The first electron miniband of a CdZnSe/ZnSe superlattice with five layers in 12 nm

At zero in-plane momentum, an electron's envelope u(z) has H = −(d/dz) p (d/dz) + V, with p = (38.1/m) meV nm² for a relative mass m. These model layers repeat without end:

layer | material | d (nm) | V (meV) | m
1 | ZnSe | 2 | 250 | 0.16
2 | Cd0.3Zn0.7Se | 3.5 | 0 | 0.14
3 | Cd0.15Zn0.85Se | 1.5 | 120 | 0.15
4 | ZnSe | 2 | 250 | 0.16
5 | Cd0.3Zn0.7Se | 3 | 0 | 0.14

Enclose miniband 1 for all Bloch vectors, in meV.

All bounds are rounded outwards (lower ones down, upper ones up). Widths, gaps and percentages come from the printed bounds.

A free (Neumann) cut lets u jump, so it can only lower the levels. A hard (Dirichlet) one forces u = 0, and can only raise them. Neither leaves any dependence on the Bloch vector. Cutting all five interfaces leaves boxes with levels V + p(jπ/d)², from j = 0 if free and j = 1 if hard. Here p ≈ 238.1, 272.14, 254.0, 238.1, 272.14 and pπ²/d² ≈ 587.5, 219.3, 1114, 587.5, 298.4. Rounded outwards, the free levels start 0, 0 and the hard ones 220, 299.

Cutting through the middles of layers 1 and 4 leaves two wells.

between layers | lowest free levels ≥ | lowest hard levels ≤
1 and 4 | 60.7, 199.9 | 77.6, 282.1
4 and 1 | 74.4 | 120.3

Sorted, these put miniband 1 in [60.7, 77.6] and miniband 2 above 74.4, which doesn't separate them.

Each level is certified by a count. A layer's solution with end values u and w gives ⟨H − E⟩ = a(u² + w²) − 2buw, where q = √(|E − V|/p), a = pq cot qd and b = pq/sin qd (hyperbolic if E < V). Adding these forms gives an exact Schur complement, a cyclic matrix in which neighbouring interfaces couple by −b (the last by +b if u is antiperiodic). So the levels below E number Σ ⌊qd/π⌋, over layers with E > V, plus that matrix's negative pivots (Wittrick–Williams).

By Floquet theory the bottom of miniband 1 is the first periodic level. At E = 64.2, with p and q unrounded in the later columns:

layer | E − V | q | qd | a | b
1 | −185.8 | 0.8833 | 1.767 | 223.00 | 74.06
2 | 64.2 | 0.4857 | 1.700 | −17.17 | 133.29
3 | −55.8 | 0.4687 | 0.703 | 196.36 | 156.15
4 | −185.8 | 0.8833 | 1.767 | 223.00 | 74.06
5 | 64.2 | 0.4857 | 1.457 | 15.09 | 133.04

From the interface before layer 1, the diagonal is 238.09, 205.83, 179.19, 419.36, 238.09 and the corner entry −133.04. These rounded entries have pivots 238, 183, 82.0, 122, 1.5, of the same signs as the exact ones, so the count is 0 + 0 = 0 and the bottom is above 64.2.

The top of miniband 1 is the first antiperiodic level. At E = 68:

layer | E − V | q | qd | a | b
1 | −182 | 0.8742 | 1.748 | 221.184 | 74.725
2 | 68 | 0.4999 | 1.750 | −24.578 | 138.238
3 | −52 | 0.4525 | 0.679 | 194.568 | 157.000
4 | −182 | 0.8742 | 1.748 | 221.184 | 74.725
5 | 68 | 0.4999 | 1.500 | 9.701 | 136.381

From the interface before layer 1, the diagonal is 230.885, 196.606, 169.990, 415.752, 230.885 and the corner entry 136.381. These rounded entries have pivots 231, 172, 59.2, −0.91, 523, of the same signs as the exact ones, so the count is 0 + 1 = 1 and the top is below 68.

Bisecting on the same count gives the levels for each choice of cut:

cut at | bottom ≥ | top ≤ | excess over the last row's width | time
every interface | 0 | 220 | 5846% | –
every barrier | 60.7 | 77.6 | 357% | 0.2 s
middle of layer 1 only | 61.5 | 74.7 | 257% | 80 ms on average
middle of layer 2 only | 59.7 | 92.2 | 778% | –
middle of layer 3 only | 48.5 | 82.5 | 819% | –
middle of layer 4 only | 64.20 | 68.42 | 14% | –
middle of layer 5 only | 63.84 | 68.49 | 26% | –
no cut | 64.23 | 67.93 | – | 71 ms

The free cut in layer 1 loses about 2.7 at the bottom. Adding γu² just after it and subtracting γu² just before it changes nothing in the uncut crystal, but makes the bound 63.37 at γ = 38, 64.23 at γ = 77 and 47.31 at γ = 150 meV nm. These γ are chosen from the uncut crystal's edge state, as about half, once and twice its p(du/dz)/u ≈ 76.7 there.

With no cut, the bottom is also at most 64.24 and the top at least 67.92, so the width lies in [3.68, 3.70]. Miniband 2 starts in [92.69, 92.70], so the gap above lies in [24.76, 24.78].